A Delsarte–Yudin test of the axes through a cyclic code of length 8 and dimension 5 over GF(2) as a ground state of exp(−2r²) on ℝP⁷

N = 16 undirected axes in ℝ⁸ act as classical particles. Two at an angle θ have the distance r = sin θ. The energy E sums exp(−2r²) over all 120 pairs, and E₀ is its minimum. The candidate is the axes through the sequences of length 8 over GF(2) that obey the linear recurrence with characteristic polynomial z⁵ + z⁴ + z + 1, with each symbol replaced by ±1 and the whole vector normalized.

Bounds are rounded outwards (lower ones down, upper ones up). Unlike other decimals, differences from a bound (also as percentages) use its printed value.

Words that differ in w places have the inner product 1 − (1/4)w. The code is linear, and listing it gives each word's partners as 4 at w = 2, 22 at w = 4, 4 at w = 6, 1 at w = 8. Opposite points share an axis, so the counts at ± each inner product are added and halved.

With t = cos²θ, a pair has f(t) = exp(2t − 2). The zonal polynomials of ℝP⁷ are P₁ = (8t − 1)/7, P₂ = (40t² − 20t + 1)/21, P₃ = (896t³ − 840t² + 180t − 5)/231, … Decimals are calculated from unrounded values, and then rounded.
t | partners n | f | P₁ | P₂ | P₃
0 | 11 | 0.13533528 | −1/7 | 1/21 | −5/231
1/4 | 4 | 0.22313016 | 1/7 | −1/14 | 1/154
So E/N = ½ Σ n f = 1.1906044. The candidate's structure factors S_k = 1 + Σ n P_k are S₁ = 0, S₂ = 26/21, S₃ = 26/33, so it's a 1-design. Any configuration's S_k are sums of squares, and for h = Σ c_k P_k,
2E/N = 16c₀ − h(1) + Σ n (f − h) + Σ_(k≥1) c_k S_k.
A bound needs h ≤ f and c₁, c₂, … ≥ 0.

Interpolating f at its own 0, 1/4, 1/4 gives Newton coefficients 0.13533528, 0.35117951, 0.38032325, and h = 0.18160974 + 0.39047778 P₁ + 0.19966971 P₂. It proves E₀/N ≥ 1.0669, and misses the candidate by (c₂S₂)/2 ≈ 0.124.

With S₁ = 0 the 15 partners have the mean t = 1/15, so Jensen's inequality suggests a tangent there. At t = 1/15, f = 0.15463826 and f′ = 0.30927653, so the tangent is h = 0.1726794 + 0.27061696 P₁. The slack f − h = (t − 1/15)² f⁽²⁾(ξ)/2 is nonnegative, like every derivative of f. Hence E₀/N ≥ (16c₀ − h(1))/2 ≈ (16 × 0.1726794 − 0.44329636)/2, and
1.1597 ≤ E₀/N ≤ 1.1907.

These bounds differ by 0.0310, which is 17% of the 0.182 saved over random positions. Of the slack, 23.5% comes from t = 0 and 76.5% from t = 1/4. The candidate is not a ground state: numerical descent reaches a verified E/N ≤ 1.1609, which is below the candidate's E/N by 0.0297, or 96% of the gap. So 1.1597 ≤ E₀/N ≤ 1.1609.